Γ₈⊗t₂ Jahn–Teller model with anharmonicity: lowest level of a sector

An electronic quartet is coupled to three degenerate vibrations aᵢ through Hermitian 4×4 matrices with ΓᵢΓₖ + ΓₖΓᵢ = 2δᵢₖ. Their number of quanta, N = Σaᵢ†aᵢ, has no cut-off, and in units of one quantum
H = N + 0.25N(N − 1) + 0.2ΣᵢΓᵢ(aᵢ + aᵢ†).
Enclose the lowest energy E among the states that H connects to a state of one quantum that ΣΓᵢaᵢ annihilates.

Bounds, which may include a small safety margin, are rounded outwards (lower ones down, upper ones up). Gaps, misses and percentage errors come from the printed numbers.

With A = ΣΓᵢaᵢ, anticommutation gives AA† + A†A = 2N + 3. So repeated A† generates a chain from N = 1, along which A†A takes the values 0, 5, 2, 7, 4, …. In this chain d(n) = ⟨n|H|n⟩ and β(n) = ⟨n−1|H|n⟩², counting sites from 0.
d(2j) = (2j+1) + 0.25(2j+1)(2j) = j² + 2.5j + 1, β(2j) = 0.04(2j).
d(2j+1) = (2j+2) + 0.25(2j+2)(2j+1) = j² + 3.5j + 2.5, β(2j+1) = 0.04(2j+5).
Thus d = 1, 2.5, 4.5, 7, 10, 13.5, 17.5, 22, … and β = 0, 0.2, 0.08, 0.28, 0.16, 0.36, 0.24, 0.44, ….

For any weight q > 0, a link can lower the energy by at most qψ(n)² + (β/q)ψ(n−1)², by a completed square. So H ≥ diag R, with R(n) = d(n) − q(n) − β(n+1)/q(n+1) and q(0) = 0. The weights q(2j) = 1.6(2j) and q(2j+1) = 0.32(2j+5) give
R(2j) = j² + 2.5j + 1 − 1.6(2j) − 0.125 = j² − 0.7j + 0.875,
R(2j+1) = j² + 3.5j + 2.5 − 0.32(2j+5) − 0.025 = j² + 2.86j + 0.875.
So R = 0.875, 0.875, 1.175, 4.735, 3.475, … and E ≥ R(0) = 0.875.

Now keep sites 0 to 3 exact. For the tail, q(2j) = 1.6(2j) and q(2j+1) = 0.8(2j+5) give
R(2j) = j² + 2.5j + 1 − 1.6(2j) − 0.05 = j² − 0.7j + 0.95,
R(2j+1) = j² + 3.5j + 2.5 − 0.8(2j+5) − 0.025 = j² + 1.9j − 1.525.
Beyond site 3, R(n) ≥ R(4) = 3.55 ≥ x = 0.875, so there the pivots of H − x, eliminated inwards by p(n) = d(n) − x − β(n+1)/p(n+1), are at least q(n). From q(4) = 6.4, rounding down:
p(3): 6.125 − 0.16/6.4 → 6.1
p(2): 3.625 − 0.28/6.1 → 3.579
p(1): 1.625 − 0.08/3.579 → 1.6026
p(0): 0.125 − 0.2/1.6026 → 0.0002
All are positive, so E ≥ 0.875. The state ψ = (50, −14, 1) has Σψ² = 2697 and Σdψ² = 2500 + 490 + 4.5 = 2994.5, and the links subtract 2(700√0.2 + 14√0.08) ≥ 634.01, so ⟨H⟩ ≤ (2994.5 − 634.01)/2697 ≤ 0.8753.

The coupling lowers the level by S = d(0) − E ≈ 0.125. Each row is a separate certificate, whose pivots keep more digits than the worked ones.
last site kept | lower (pivots) | upper (chain cut there) | gap/S | time
1 | 0.8749 | 0.8768 | 0.015 | 3 ms
2 | 0.875189 | 0.875212 | 1.8e-4 | 3 ms
3 | 0.875191524 | 0.875191609 | 6.8e-7 | 3 ms

The bound 0.875 misses by 0.15% of S, of which 77% is ⟨R⟩ − R(0) and 23% the dropped squares. Uncertified, ⟨N⟩ ≈ 1.07.

Second-order perturbation theory about site 0 gives 1 − 0.2/1.5 ≈ 0.8667, which is too low by 6.8% of S. Fourth order adds (0.2/1.5²)(0.2/1.5 − 0.08/3.5) ≈ 0.0098, and the sum, 0.8765, is too high by 1.0% of S.

With the couplings scaled by λ, new round weights, and the miss and S taken from each row's upper bound:
λ | bound from the least R | E | its miss/S
0.25 | 0.99000 | [0.99170, 0.99171] | 21%
0.5 | 0.96000 | [0.96725, 0.96726] | 22%
1.5 | 0.7000 | [0.7373, 0.7374] | 14%
2 | 0.5000 | [0.5670, 0.5671] | 16%
3 | 0.1000 | [0.1642, 0.1643] | 7.7%